From D towards DQG, one inequality at a time: doublet NaSi, (3e, 5o)

The bond length is set to 2.89 Å. H is the Coulomb Hamiltonian of 3 electrons in the 5 natural orbitals of a ²B₂ CASSCF/cc-pVDZ solution, with 11 inner orbitals (7 a₁, 2 b₁, 2 b₂) kept full. This finite model is defined by its integrals in double precision, and its lower bounds say nothing about the continuum.

Orbitals (C2v labels; main atomic weights; outer means beyond the valence shells):
1 (a₁): σ; Si 3s 44%, Si 3p 32%
2 (b₂), 3 (b₁): Si 3pπ
4 (b₂): outer Si dπ
5 (b₁): partly outer π

The determinant Φ with occupations |21000⟩ and unpaired spins up lies at −450.6949 hartree. E is H's lowest doublet eigenvalue, in millihartree (mEh) from there, and −E will be called the correlation energy. Starting from the D lower bound, how much does each short violated inequality of type Q or G buy?

Energy bounds are rounded outwards (lower ones down, upper ones up). The gaps and percentages that follow come from the printed numbers.

⟨H⟩ is linear in the one- and two-electron density matrices (the moments), so its minimum under conditions that every state obeys is a lower bound, here certified in interval arithmetic. The minimizing moments are called the optimum. With annihilators a, occupations n = a†a and their total N, ⟨B†B⟩ ≥ 0 for any linear combination B of monomials aa (D), a†a† (Q) or a†a (G). With S_z = S = 1/2, the sum rules are ⟨X(N↑ − 2)⟩ = ⟨X(N↓ − 1)⟩ = ⟨XS₊⟩ = 0 for X = 1 or a†a.

Full CI (12 ²B₂ functions) gives a state Ψ with the leading weights |21000⟩ 0.9778, |01200⟩ 0.0188, |02010⟩ 0.0021, |01020⟩ 0.0012 and occupations 1.956, 1.002, 0.038, 0.005, 0.000. Ψ proves E ≤ −14.6434 and is numerically exact, so a lower bound's gap to that is its own slack. D gives E ≥ −53.3, a gap of 264% of the correlation energy, and DQG gives E ≥ −14.6468 (0.023%, in 0.2 s). Each step below finds a few monomials that expose a violation in the last optimum, imposes the condition on all their combinations (a small block of its matrix), and minimizes again. Progress is given as a share of the way from D to DQG. Moments are uncertified, and those of the D optimum include the occupations 1.846, 0.985, 0.146, 0.021, 0.002.

Step 1. The optimum violates G on orbitals 1 [σ] and 2 [Si 3pπ]. Take B₁ = a†₂↑a₁↑ and B₂ = a†₁↓a₂↓.
rounded mean of | Ψ | D
B₁†B₁ = n₁↑(1−n₂↑) = n₁↑ − n₁↑n₂↑ | 0.000 | 0.106
B₂†B₂ = (1−n₁↓)n₂↓ = n₂↓ − n₁↓n₂↓ | 0.002 | 0.092
B₁†B₂ = a†₁↑a₂↑a†₁↓a₂↓ = a†₁↑a†₁↓a₂↓a₂↑ | 0.000 | −0.402
In the last column the cross term's size exceeds the Cauchy–Schwarz limit √(0.106×0.092) = 0.099. For B = B₁ + B₂, ⟨B†B⟩ = 0.106 + 0.092 − 2×0.402 = −0.606, against 0.002 in Ψ. Then E ≥ −34.8, up by 18.5, and 48% of the way.

Step 2. The optimum violates G on orbitals 1 [σ] and 3 [Si 3pπ]. Take B₁ = a†₃↓a₁↓ and B₂ = a†₁↑a₃↑.
rounded mean of | Ψ | after step 1
B₁†B₁ = n₁↓(1−n₃↓) = n₁↓ − n₁↓n₃↓ | 0.978 | 0.913
B₂†B₂ = (1−n₁↑)n₃↑ = n₃↑ − n₁↑n₃↑ | 0.019 | 0.000
B₁†B₂ = a†₁↓a₃↓a†₁↑a₃↑ = a†₁↑a†₁↓a₃↓a₃↑ | −0.135 | −0.317
In the last column B₂ has a mean square of about zero, which by Cauchy–Schwarz leaves no room for such a cross term. For B = B₁ + 2B₂, ⟨B†B⟩ = 0.913 + 4×0.000 − 4×0.317 = −0.355, against 0.514 in Ψ. Then E ≥ −23.4, up by 11.4, and 77% of the way.

Step 3. The optimum violates G on orbitals 1 [σ], 2 [Si 3pπ] and 4 [outer Si dπ]. Take B₁ = a†₂↑a₁↓ and B₂ = a†₁↑a₄↓.
rounded mean of | Ψ | after step 2
B₁†B₁ = n₁↓(1−n₂↑) = n₁↓ − n₁↓n₂↑ | 0.000 | 0.014
B₂†B₂ = (1−n₁↑)n₄↓ = n₄↓ − n₁↑n₄↓ | 0.001 | 0.012
B₁†B₂ = a†₁↓a₂↑a†₁↑a₄↓ = −a†₁↑a†₁↓a₄↓a₂↑ | 0.000 | 0.139
In the last column the cross term's size exceeds the Cauchy–Schwarz limit √(0.014×0.012) = 0.013. For B = B₁ − B₂, ⟨B†B⟩ = 0.014 + 0.012 − 2×0.139 = −0.252, against 0.001 in Ψ. Then E ≥ −18.0, up by 5.4, and 91% of the way.

Step 4. The optimum violates G on orbitals 1 [σ] and 3 [Si 3pπ]. Take B₁ = a†₃↑a₁↓ and B₂ = a†₁↑a₃↓.
rounded mean of | Ψ | after step 3
B₁†B₁ = n₁↓(1−n₃↑) = n₁↓ − n₁↓n₃↑ | 0.978 | 0.966
B₂†B₂ = (1−n₁↑)n₃↓ = n₃↓ − n₁↑n₃↓ | 0.019 | 0.011
B₁†B₂ = a†₁↓a₃↑a†₁↑a₃↓ = −a†₁↑a†₁↓a₃↓a₃↑ | 0.135 | 0.147
In the last column the cross term's size exceeds the Cauchy–Schwarz limit √(0.966×0.011) = 0.103. For B = B₁ − 5B₂, ⟨B†B⟩ = 0.966 + 25×0.011 − 10×0.147 = −0.229, against 0.103 in Ψ. Then E ≥ −16.7, up by 1.3, and 95% of the way.

Step 5. The optimum violates G on orbital 1 [σ]. For B = a†₁↑a₁↓, B†B = (1−n₁↑)n₁↓ = n₁↓ − n₁↑n₁↓ has the rounded mean 0.000 in Ψ, but −0.007 in that optimum. Then E ≥ −16.2, up by 0.5, and 96% of the way.

Step 6. The optimum violates G on orbitals 1 [σ] and 2 [Si 3pπ]. Take B₁ = a†₂↑a₁↓ and B₂ = a†₁↑a₂↓.
rounded mean of | Ψ | after step 5
B₁†B₁ = n₁↓(1−n₂↑) = n₁↓ − n₁↓n₂↑ | 0.000 | 0.006
B₂†B₂ = (1−n₁↑)n₂↓ = n₂↓ − n₁↑n₂↓ | 0.002 | −0.001
B₁†B₂ = a†₁↓a₂↑a†₁↑a₂↓ = −a†₁↑a†₁↓a₂↓a₂↑ | 0.000 | 0.007
The last column's −0.001 for B₂ is already impossible, and the cross term makes it worse. For B = B₁ − B₂, ⟨B†B⟩ = 0.006 − 0.001 − 2×0.007 = −0.009, against 0.002 in Ψ. Then E ≥ −15.9, up by 0.3, and 97% of the way.

Step 7. The optimum violates G on orbitals 2, 3 [Si 3pπ] and 4 [outer Si dπ]. Take B₁ = a†₂↓a₃↓ and B₂ = a†₃↑a₄↑.
rounded mean of | Ψ | after step 6
B₁†B₁ = (1−n₂↓)n₃↓ = n₃↓ − n₂↓n₃↓ | 0.0188 | 0.0193
B₂†B₂ = (1−n₃↑)n₄↑ = n₄↑ − n₃↑n₄↑ | 0.0033 | 0.0005
B₁†B₂ = a†₃↓a₂↓a†₃↑a₄↑ = −a†₃↑a†₃↓a₄↑a₂↓ | 0.0062 | 0.0079
In the last column the cross term's size exceeds the Cauchy–Schwarz limit √(0.0193×0.0005) = 0.0031. For B = B₁ − 2B₂, ⟨B†B⟩ = 0.0193 + 4×0.0005 − 4×0.0079 = −0.0103, against 0.0072 in Ψ. Then E ≥ −15.9, with no visible gain.

Step 8. The optimum violates G on orbitals 1 [σ], 2 [Si 3pπ] and 4 [outer Si dπ]. Take B₁ = a†₄↑a₁↓ and B₂ = a†₁↑a₂↓.
rounded mean of | Ψ | after step 7
B₁†B₁ = n₁↓(1−n₄↑) = n₁↓ − n₁↓n₄↑ | 0.9778 | 0.9760
B₂†B₂ = (1−n₁↑)n₂↓ = n₂↓ − n₁↑n₂↓ | 0.0021 | 0.0009
B₁†B₂ = a†₁↓a₄↑a†₁↑a₂↓ = a†₁↑a†₁↓a₄↑a₂↓ | 0.0449 | 0.0561
In the last column the cross term's size exceeds the Cauchy–Schwarz limit √(0.9760×0.0009) = 0.0296. For B = B₁ − 12B₂, ⟨B†B⟩ = 0.9760 + 144×0.0009 − 24×0.0561 = −0.2408, against 0.2026 in Ψ. Then E ≥ −15.4, up by 0.5, and 98% of the way.

Step 9. The optimum violates G on orbitals 2, 3 [Si 3pπ] and 4 [outer Si dπ]. Take B₁ = a†₂↑a₄↓ and B₂ = a†₃↑a₃↓.
rounded mean of | Ψ | after step 8
B₁†B₁ = (1−n₂↑)n₄↓ = n₄↓ − n₂↑n₄↓ | 0.0000 | 0.0011
B₂†B₂ = (1−n₃↑)n₃↓ = n₃↓ − n₃↑n₃↓ | 0.0000 | −0.0001
B₁†B₂ = a†₄↓a₂↑a†₃↑a₃↓ = −a†₃↑a†₄↓a₃↓a₂↑ | 0.0000 | −0.0021
The last column's −0.0001 for B₂ is already impossible, and the cross term makes it worse. For B = B₁ + B₂, ⟨B†B⟩ = 0.0011 − 0.0001 − 2×0.0021 = −0.0032, against 0.0000 in Ψ. Then E ≥ −15.4, with no visible gain.

Step 10. The optimum violates G on orbitals 1 [σ], 2 [Si 3pπ] and 4 [outer Si dπ]. Take B₁ = n₁↑, B₂ = n₁↓ and B₃ = a†₂↑a₄↑.
rounded mean of | Ψ | after step 9
B₁†B₁ = n₁↑ | 0.9778 | 0.9785
B₂†B₂ = n₁↓ | 0.9778 | 0.9770
B₃†B₃ = (1−n₂↑)n₄↑ = n₄↑ − n₂↑n₄↑ | 0.0000 | 0.0024
B₁†B₂ = n₁↑n₁↓ | 0.9778 | 0.9770
B₁†B₃ = n₁↑a†₂↑a₄↑ | −0.0020 | 0.0120
B₂†B₃ = n₁↓a†₂↑a₄↑ | −0.0020 | 0.0058
For B = B₁ − B₂ − B₃, the last column gives ⟨B†B⟩ = 0.9785 + 0.9770 + 0.0024 − 2×0.9770 − 2×0.0120 + 2×0.0058 = −0.0085, against 0.0000 in Ψ. Then E ≥ −15.3, up by 0.1, and 98% of the way.

Some later steps, taken in the same way:
step | type | the block's lowest eigenvalue | E ≥ | of the way | gap over −E
15 | G | −0.00076 | −14.8 | 99.6% | 1.1%
20 | G | −0.000092 | −14.7 | 99.9% | 0.39%
30 | G | −0.000014 | −14.7 | 99.9% | 0.39%
37 | G | −0.000005 | −14.7 | 99.9% | 0.39%

At step 10, withdrawing the block of step 1, 2, 3, 4, 5, 6, 7, 8, 9 or 10 would cost under 0.1, under 0.1, 3.1, 0.8, 0.6, under 0.1, under 0.1, 0.5, 0.1 or 0.1 mEh. After step 37 the search finds nothing more to add. After step 37, the whole matrix still has an eigenvalue of −0.00018 in G.